Which solvable potential comes closest to a sum of two powers?

In the continuum in three dimensions, H = −∇² + V(r) (ħ = 1, mass ½), with V(r) = r^(3/2) − 15/r. With n radial nodes, bound the levels (n = 0, ℓ = 3), (n = 0, ℓ = 4), (n = 3, ℓ = 0) and (n = 0, ℓ = 6) by pointwise comparison with solvable potentials. Errors, in brackets, are relative to the kinetic energy.

Bounds are rounded outwards (lower ones down, upper ones up). Errors and the gap come from the printed numbers.

Let U be V plus the centrifugal term. If U − W ≥ c everywhere, min–max puts each level above c plus W's level, and U − W ≤ c puts it below. Each c is proved in interval arithmetic, for rounded parameters. Only some of the forms tried are listed. On each side the last is the best, leaving aside any that barely improves on a simpler one. Errors are measured from the middle of the node count's interval.

For n = 0, ℓ = 3, U = r^(3/2) − 15/r + 12/r², and a validated node count gives −0.6816 < E < −0.6815, with a kinetic energy near 6.53.
- The Coulomb form, W = s(s − 1)/r² − b/r, has the level −b²/(2n + 2s)². With s = 4 and b = 19.9: W = 12/r² − 19.9/r and U − W ≥ 5.086, tightest at r ≈ 1.6. Adding −(19.9/8)² ≈ −6.188 gives E ≥ −1.11 (6.6%).
- The Pöschl–Teller form, W = α²s(s − 1)/sinh²(αr) − α²b(b + 1) sech²(αr), has the level −α²(b − s − 2n)² if b > s + 2n. With α = 0.44, s = 2.92 and b = 7.95: W = 1.08539904/sinh²(0.44r) − 13.775124 sech²(0.44r) and U − W ≥ 4.1364, tightest at r ≈ 1.1 and 2.1. Adding −(0.44·5.03)² ≈ −4.8983 gives E ≥ −0.762 (1.2%).
- From below, the search found no gain from moving s away from 4 in the Coulomb form.
- The oscillator form, W = s(s − 1)/r² + b²r², has the level b(4n + 2s + 1). With s = 4 and b = 1.34: W = 12/r² + 1.7956r² and U − W ≤ −11.734, tightest at r ≈ 1.8. Adding 1.34·9 ≈ 12.060 gives E ≤ 0.33 (15%).
- The trigonometric Rosen–Morse form, W = s(s − 1)α²/sin²(αr) − bα cot(αr), has the level −b²/(2n + 2s)² + α²(n + s)² inside a wall at π/α. With α = 0.5, s = 4.09 and b = 16.2: W = 3.159525/sin²(0.5r) − 8.1 cot(0.5r) and U − W ≤ −0.9181, tightest at r ≈ 1.1. Adding 2.045² − (16.2/8.18)² ≈ 0.2599 gives E ≤ −0.658 (0.36%).
- From above, the search found no gain from moving s away from 4 in the oscillator form.
The gap is 1.6%. This is how far the two best curves lie from U:
r | 0.82 | 1.2 | 1.7 | 2.3 | 2.9
probability inside r | 2% | 15% | 51% | 87% | 98%
Pöschl–Teller, below | 0.301 | 0.011 | 0.032 | 0.017 | 0.354
trigonometric Rosen–Morse, above | 0.034 | 0.004 | 0.019 | 0.014 | 0.112

For n = 0, ℓ = 4, U = r^(3/2) − 15/r + 20/r², and a validated node count gives 2.0292 < E < 2.0293, with a kinetic energy near 6.16.
- Coulomb, with s = 5 and b = 24.1: W = 20/r² − 24.1/r and U − W ≥ 7.374, tightest at r ≈ 2.1. Adding −(24.1/10)² ≈ −5.808 gives E ≥ 1.56 (7.6%).
- Pöschl–Teller, with α = 0.29, s = 3.87 and b = 13.5: W = 0.93409029/sinh²(0.29r) − 16.462575 sech²(0.29r) and U − W ≥ 9.7888, tightest at r ≈ 1.5 and 2.6. Adding −(0.29·9.63)² ≈ −7.7992 gives E ≥ 1.989 (0.65%).
- Oscillator, with s = 5 and b = 1.06: W = 20/r² + 1.1236r² and U − W ≤ −8.977, tightest at r ≈ 2.3. Adding 1.06·11 ≈ 11.660 gives E ≤ 2.69 (11%).
- Trigonometric Rosen–Morse, with α = 0.44, s = 5.29 and b = 19.2: W = 4.39357776/sin²(0.44r) − 8.448 cot(0.44r) and U − W ≤ −0.0763, tightest at r ≈ 1.5. Adding 2.3276² − (19.2/10.58)² ≈ 2.1244 gives E ≤ 2.049 (0.32%).

For n = 3, ℓ = 0, U = r^(3/2) − 15/r, and a validated node count gives 0.842 < E < 0.843, with a kinetic energy near 8.11.
- Coulomb, with s = 1 and b = 19.9: W = −19.9/r and U − W ≥ 5.086, tightest at r ≈ 1.6. Adding −(19.9/8)² ≈ −6.188 gives E ≥ −1.11 (24%).
- Oscillator, with s = 1 and b = 0.846: W = 0.715716r² and U − W ≤ −6.245, tightest at r ≈ 3.0. Adding 0.846·15 ≈ 12.690 gives E ≤ 6.45 (69%).
- Trigonometric Rosen–Morse, with α = 0.56, s = 1 and b = 14.9: W = −8.344 cot(0.56r) and U − W ≤ −0.606, tightest at r ≈ 2.4. Adding 2.24² − (14.9/8)² ≈ 1.549 gives E ≤ 0.95 (1.3%).

For n = 0, ℓ = 6, U = r^(3/2) − 15/r + 42/r², and a validated node count gives 6.0701 < E < 6.0702, with a kinetic energy near 6.47.
- Coulomb, with s = 7 and b = 34.9: W = 42/r² − 34.9/r and U − W ≥ 11.792, tightest at r ≈ 2.8. Adding −(34.9/14)² ≈ −6.214 gives E ≥ 5.57 (7.7%).
- Pöschl–Teller, with α = 0.17, s = 5.83 and b = 29.5: W = 0.81379221/sinh²(0.17r) − 26.002775 sech²(0.17r) and U − W ≥ 22.246, tightest at r ≈ 2.3 and 3.5. Adding −(0.17·23.67)² ≈ −16.1918 gives E ≥ 6.054 (0.25%).
- Oscillator, with s = 7 and b = 0.848: W = 42/r² + 0.719104r² and U − W ≤ −6.275, tightest at r ≈ 3.0. Adding 0.848·15 ≈ 12.720 gives E ≤ 6.45 (5.9%).
- Trigonometric Rosen–Morse, with α = 0.35, s = 7.85 and b = 28.6: W = 6.58713125/sin²(0.35r) − 10.01 cot(0.35r) and U − W ≤ 1.8554, tightest at r ≈ 2.3 and 3.4. Adding 2.7475² − (28.6/15.7)² ≈ 4.2303 gives E ≤ 6.086 (0.24%).

By these comparisons, the step from (n = 0, ℓ = 3) up to (n = 3, ℓ = 0) is between −0.5 and 1.8, which leaves their order open.